The order of the low levels of LiH₄⁵⁺ (centred square, R = 1 bohr)

Two electrons move in the continuum around fixed nuclei: H(1), H(2), H(3) and H(4) go round a square, at a distance R from Li at its centre, where R = 1. In atomic units Ĥ = h₁ + h₂ + 1/r₁₂, with h = −∇²/2 − 3/r_Li − 1/r_H(1) − 1/r_H(2) − 1/r_H(3) − 1/r_H(4). Energies omit the nuclear repulsion, 4·3/1 + 4·1/1.4142 + 2·1/2 ≈ 15.828. The point group is D4h, with Li at (0, 0, 0) and H(1) at (1.00, 0, 0) and the others placed by symmetry. Levels are numbered 1¹A₁g, 2¹A₁g, … in each sector. How much of their order can be proved?

Bounds are rounded outwards (lower ones down, upper ones up). Gaps come from the printed numbers.

The states of h below −1.15 are counted by the eigenvalues above 1 of its Birman–Schwinger kernel. Expanding that in 1925 Sturmians, with a bound on the rest, shows that eigenvalue number 31 is at most 0.948, so there are only 30: 6×a₁g + 5×eu + 4×a₂u + 2×b₁g + 2×b₂g + 2×eg + b₂u + b₁u. Gaussian orbitals |i⟩ approximate those, and 2×eu + b₁g + b₂g + eg + 3×a₁g + 2×a₂u more allow for correlation. Bounds on their residuals prove h ≥ Σ eᵢ|i⟩⟨i| − 1.15(1 − P), where P projects on all 43. These are the main ones used below, with their radius about the centre of charge, their mean inverse distance from each kind of centre (which shows where they sit) and their e:

orbital | √⟨r²⟩ | ⟨1/r_Li⟩ | ⟨1/r_H(1)⟩ | e
1a₁g | 0.560 | 3.03 | 1.00 | −8.488
1eu | 1.14 | 1.10 | 0.98 | −4.615
2a₁g | 1.41 | 1.28 | 0.83 | −3.929
1a₂u | 1.21 | 1.07 | 0.76 | −3.917
1b₁g | 1.5 | 0.78 | 0.90 | −3.065
1b₂g | 1.8 | 0.68 | 0.67 | −2.597
3a₁g | 1.9 | 0.66 | 0.60 | −2.437
1eg | 1.9 | 0.65 | 0.60 | −2.423
2eu | 2.4 | 0.60 | 0.53 | −2.231
2a₂u | 2.5 | 0.58 | 0.46 | −2.053
4a₁g | 2.8 | 0.62 | 0.46 | −2.005

Without repulsion a configuration has its bare energy, the sum of its e. A state with an electron outside P is only known to lie above −8.488 − 1.15 = −9.638, a ceiling on every bound from these orbitals. Bazley's projection restores part of the repulsion: by Cauchy–Schwarz, 1/r₁₂ is at least the operator that is (Q r₁₂ Q)⁻¹ on a set Q of configurations and 0 elsewhere, so that replacement lowers every level. Here Q holds all 1849 products, and the true Ĥ in the same space gives upper bounds (50 s). Each gap is relative to the level's distance below the one-electron ion at −8.487.

level | leading configuration (uncertified) | its bare energy | lower | upper | gap
1¹A₁g | (1a₁g)² 97% | −8.488 − 8.488 = −16.976 | −15.315 | −15.198 | 1.7%
1³Eu | 1a₁g 1eu 99% | −8.488 − 4.615 = −13.103 | −12.223 | −12.208 | 0.40%
1¹Eu | 1a₁g 1eu 97% | −8.488 − 4.615 = −13.103 | −12.058 | −12.011 | 1.3%
1³A₁g | 1a₁g 2a₁g 98% | −8.488 − 3.929 = −12.417 | −11.648 | −11.636 | 0.38%
1³A₂u | 1a₁g 1a₂u 98% | −8.488 − 3.917 = −12.405 | −11.548 | −11.534 | 0.46%
2¹A₁g | 1a₁g 2a₁g 93% | −8.488 − 3.929 = −12.417 | −11.443 | −11.373 | 2.4%
1¹A₂u | 1a₁g 1a₂u 96% | −8.488 − 3.917 = −12.405 | −11.422 | −11.386 | 1.2%
1³B₁g | 1a₁g 1b₁g 98% | −8.488 − 3.065 = −11.553 | −10.839 | −10.822 | 0.73%
1¹B₁g | 1a₁g 1b₁g 97% | −8.488 − 3.065 = −11.553 | −10.825 | −10.803 | 0.95%
1³B₂g | 1a₁g 1b₂g 97% | −8.488 − 2.597 = −11.085 | −10.462 | −10.450 | 0.61%
1¹B₂g | 1a₁g 1b₂g 96% | −8.488 − 2.597 = −11.085 | −10.456 | −10.440 | 0.82%
2³A₁g | 1a₁g 3a₁g 96% | −8.488 − 2.437 = −10.925 | −10.331 | −10.316 | 0.82%
3¹A₁g | 1a₁g 3a₁g 96% | −8.488 − 2.437 = −10.925 | −10.325 | −10.308 | 0.93%
1³Eg | 1a₁g 1eg 97% | −8.488 − 2.423 = −10.911 | −10.322 | −10.306 | 0.88%
1¹Eg | 1a₁g 1eg 96% | −8.488 − 2.423 = −10.911 | −10.317 | −10.299 | 0.99%
2³Eu | 1a₁g 2eu 95% | −8.488 − 2.231 = −10.719 | −10.218 | −10.203 | 0.87%
2¹Eu | 1a₁g 2eu 91% | −8.488 − 2.231 = −10.719 | −10.180 | −10.150 | 1.8%
2³A₂u | 1a₁g 2a₂u 94% | −8.488 − 2.053 = −10.541 | −10.055 | −10.042 | 0.84%
3³A₁g | 1a₁g 4a₁g 95% | −8.488 − 2.005 = −10.493 | −10.049 | −10.035 | 0.90%
2¹A₂u | 1a₁g 2a₂u 88% | −8.488 − 2.053 = −10.541 | −10.016 | −9.991 | 1.7%
4¹A₁g | 1a₁g 4a₁g 87% | −8.488 − 2.005 = −10.493 | −9.999 | −9.961 | 2.6%

The same calculation puts every other level at −9.702 or above, so exactly 8·1 + 3·2 + 7·3 + 3·6 = 53 states lie lower, counting each level's spin and spatial degeneracy. The proved order is 1¹A₁g < 1³Eu < 1¹Eu < 1³A₁g < 1³A₂u < {2¹A₁g, 1¹A₂u} < {1³B₁g, 1¹B₁g} < {1³B₂g, 1¹B₂g} < {2³A₁g, 3¹A₁g, 1³Eg, 1¹Eg} < 2³Eu < 2¹Eu < {2³A₂u, 3³A₁g} < {2¹A₂u, 4¹A₁g}, with overlapping enclosures in braces. Repulsion puts 3³A₁g below 2¹A₂u, although 1a₁g 4a₁g starts 0.048 above 1a₁g 2a₂u.

Separate Temple–Lehmann bounds with correlated Gaussians narrow 1¹A₁g to [−15.2063610, −15.2063504], 1³Eu to [−12.2097547, −12.2097220], 1¹Eu to [−12.0166116, −12.0165628] and 2¹A₁g to [−11.38390, −11.38321]. That sharpens the order to 1¹A₁g < 1³Eu < 1¹Eu < 1³A₁g < 1³A₂u < 1¹A₂u < 2¹A₁g < {1³B₁g, 1¹B₁g} < {1³B₂g, 1¹B₂g} < {2³A₁g, 3¹A₁g, 1³Eg, 1¹Eg} < 2³Eu < 2¹Eu < {2³A₂u, 3³A₁g} < {2¹A₂u, 4¹A₁g}.

Where one configuration makes up at least half of both a triplet and a singlet of the same symmetry, the best of these enclosures test Hund's rule. The means are those of the pure configuration in each spin:

configuration | levels | ⟨r₁₂⟩ | ⟨1/r₁₂⟩ | singlet − triplet | lower level
1a₁g 1eu | 1³Eu, 1¹Eu | 1.26, 1.09 | 0.923, 1.17 | [0.1931104, 0.1931919] | triplet
1a₁g 2a₁g | 1³A₁g, 2¹A₁g | 1.43, 1.37 | 0.806, 1.11 | [0.25210, 0.26479] | triplet
1a₁g 1a₂u | 1³A₂u, 1¹A₂u | 1.30, 1.16 | 0.908, 1.12 | [0.112, 0.162] | triplet
1a₁g 1b₁g | 1³B₁g, 1¹B₁g | 1.52, 1.51 | 0.756, 0.797 | [−0.003, 0.036] | undecided
1a₁g 1b₂g | 1³B₂g, 1¹B₂g | 1.74, 1.73 | 0.667, 0.690 | [−0.006, 0.022] | undecided
1a₁g 3a₁g | 2³A₁g, 3¹A₁g | 1.82, 1.81 | 0.640, 0.659 | [−0.009, 0.023] | undecided
1a₁g 1eg | 1³Eg, 1¹Eg | 1.82, 1.82 | 0.636, 0.654 | [−0.011, 0.023] | undecided
1a₁g 2eu | 2³Eu, 2¹Eu | 2.29, 2.27 | 0.539, 0.608 | [0.023, 0.068] | triplet
1a₁g 2a₂u | 2³A₂u, 2¹A₂u | 2.42, 2.40 | 0.522, 0.588 | [0.026, 0.064] | triplet
1a₁g 4a₁g | 3³A₁g, 4¹A₁g | 2.64, 2.63 | 0.472, 0.551 | [0.036, 0.088] | triplet